Bound states of a waveguide junction with three leads

← A →
· ↓ ·

The lettered column is 2 wide, and the row is 1 high. Each arrow continues its row or column to infinity. With hard walls, bound the eigenvalues λₙ of −∇² below the continuum.

Bounds are rounded outwards (lower ones down, upper ones up).

The leads are 1 and 2 wide, so the continuum's edge is π²/4 = 2.467401. Cutting off the leads and separating these pieces, with Neumann conditions on all sides that aren't entirely wall, can only lower any level that lies below the edge:

piece | size | hard on | levels/π²
A | 2×1 | top | too high: 0 + (1/2)² = 1/4

No value is below 1/4, which already rules out such a level.

Cut each lead off. A hard wall at the cut raises the levels. A Robin wall with the coefficient κ = √(t − ε), where t is that lead's threshold, can only lower any level that lies below the energy ε. With ε at the edge, finite elements (Lehmann–Goerisch from below, Ritz from above) bracket the count:

lead kept, in widths | Robin levels ≥ | hard levels ≤ | count | time
0 | 3.826 | 12.35 | 0 | 0.2 s
1/2 | 2.944 | 4.538 | 0 | 0.2 s
3/2 | 2.600 | 3.009 | 0 | 0.3 s

So no level lies below the edge.